An electron in a quarter disc with a harmonic potential: Temple and Lehmann bounds

In effective atomic units, H = −½∇² + 0.00125r² acts in the 2D continuum region r < 5, 0 < φ < π/2, with ψ = 0 at r = 5 and ψ = 0 on the flat part of the boundary. Enclose E, the lowest level with the angular factor sin 2φ. Levels are counted within that sector.

Bounds, including intermediate ones, are rounded outwards (lower ones down, upper ones up). Gaps and percentages come from the printed numbers.

If E < ρ ≤ E₂, the second level, then (H − E)(H − ρ) ≥ 0. That gives Temple's E ≥ ⟨H⟩ − variance/(ρ − ⟨H⟩) whenever ⟨H⟩ < ρ. Since 0.00125r² ≥ 0, and the second level without it is at least 1.416, E₂ ≥ 1.416. Rounding down, take ρ = 1.41.

The angular factor is an eigenfunction of the angular Laplacian with eigenvalue −4. Put r = 5x and write the radial function as r² f(x). On 0 < x < 1,
  Hf = [−16x f″ − 80f′ + 25x³ f]/(800x).
The measure is x⁵ dx, and f needs f(1) = 0. The first three basis functions are
  f₁ = 1 − x²,  Hf₁ = 6/25 + (1/32)x² − (1/32)x⁴
  f₂ = x² − x⁴,  Hf₂ = −6/25 + (16/25)x² + (1/32)x⁴ − (1/32)x⁶
  f₃ = x⁴ − x⁶,  Hf₃ = −(16/25)x² + (6/5)x⁴ + (1/32)x⁶ − (1/32)x⁸
i, j | ⟨fᵢ, fⱼ⟩ | ⟨fᵢ, Hfⱼ⟩ | ⟨Hfᵢ, Hfⱼ⟩
1, 1 | 1/60 | 197/19200 | 268253/26880000
1, 2 | 1/120 | 1033/168000 | 2123249/215040000
2, 2 | 1/210 | 6397/1344000 | ≈0.0123881281
1, 3 | 1/210 | 5501/1344000 | 451783/46080000
2, 3 | 1/336 | 7421/2016000 | ≈0.0136273682
3, 3 | 1/504 | 2531/806400 | 10126081/633600000

Alone, f₁ has ⟨H⟩ = 197/320 ≈ 0.6156 and variance 0.2198. Subtracting 0.2198/0.7944 ≈ 0.2767 gives E ≥ 0.338.
The 2×2 secular equation ε² − 2.59125ε + 1.11166 ≈ 0 has roots 0.54265 and 2.0487 (rounded up), so E ≤ 0.54265. Lehmann's vector, which maximizes the Temple bound, is near
  f = 8f₁ − 5f₂ = 8 − 13x² + 5x⁴,
  Hf = 78/25 − (59/20)x² − (13/32)x⁴ + (5/32)x⁶,
with ⟨H⟩ = 76273/139520 ≈ 0.54668 and variance 0.006509. Subtracting 0.006509/0.8633 ≈ 0.00754 gives E ≥ 0.53914.
The 3×3 secular equation ε³ − 7.046875ε² + 10.95015ε − 4.016833 ≈ 0 has roots 0.54028, 1.4788 and 5.0279 (rounded up), so E ≤ 0.54028. Lehmann's vector is near
  f = 7f₁ − 7f₂ + 2f₃ = 7 − 14x² + 9x⁴ − 2x⁶,
  Hf = 84/25 − (4433/800)x² + (157/80)x⁴ + (9/32)x⁶ − (1/16)x⁸,
with ⟨H⟩ ≈ 0.540702 and variance 4.158e-4. Subtracting 4.158e-4/0.8693 ≈ 0.000478 gives E ≥ 0.540224.

More polynomials close the gap, which is given relative to Δ = E₂ − E ≈ 0.888:
functions | Ritz upper | Temple with Ritz's vector | Lehmann lower | gap/Δ | seconds
1 | 0.62 | 0.33 | 0.33 | 0.33 | 0.001
2 | 0.5427 | 0.5228 | 0.5391 | 0.0041 | 0.002
3 | 0.540275 | 0.539718 | 0.540229 | 5.2e-5 | 0.003
4 | 0.54024448 | 0.54023886 | 0.54024370 | 8.8e-7 | 0.005
6 | 0.540244312275 | 0.540244312201 | 0.540244312259 | 1.8e-11 | 0.009

The lower bound that each floor gives, with three functions (the last is min Hψ/ψ for a polynomial with one node):
floor | ρ | Lehmann
potential's minimum | 1.416 | 0.5402324
local energy | 1.428 | 0.5402393
At ρ = 1.41, raising the lower bound from 0.540229 to 0.540244312259 closes 33% of the 3-function gap.

Local-energy bounds on the same level with ∂ψ/∂r = −σψ at r = 5:
σ | lower | upper
0 | 0.20753 | 0.20754
0.2 | 0.26741 | 0.26742
2 | 0.45197 | 0.45198
∞ (ψ = 0) | 0.54024 | 0.54025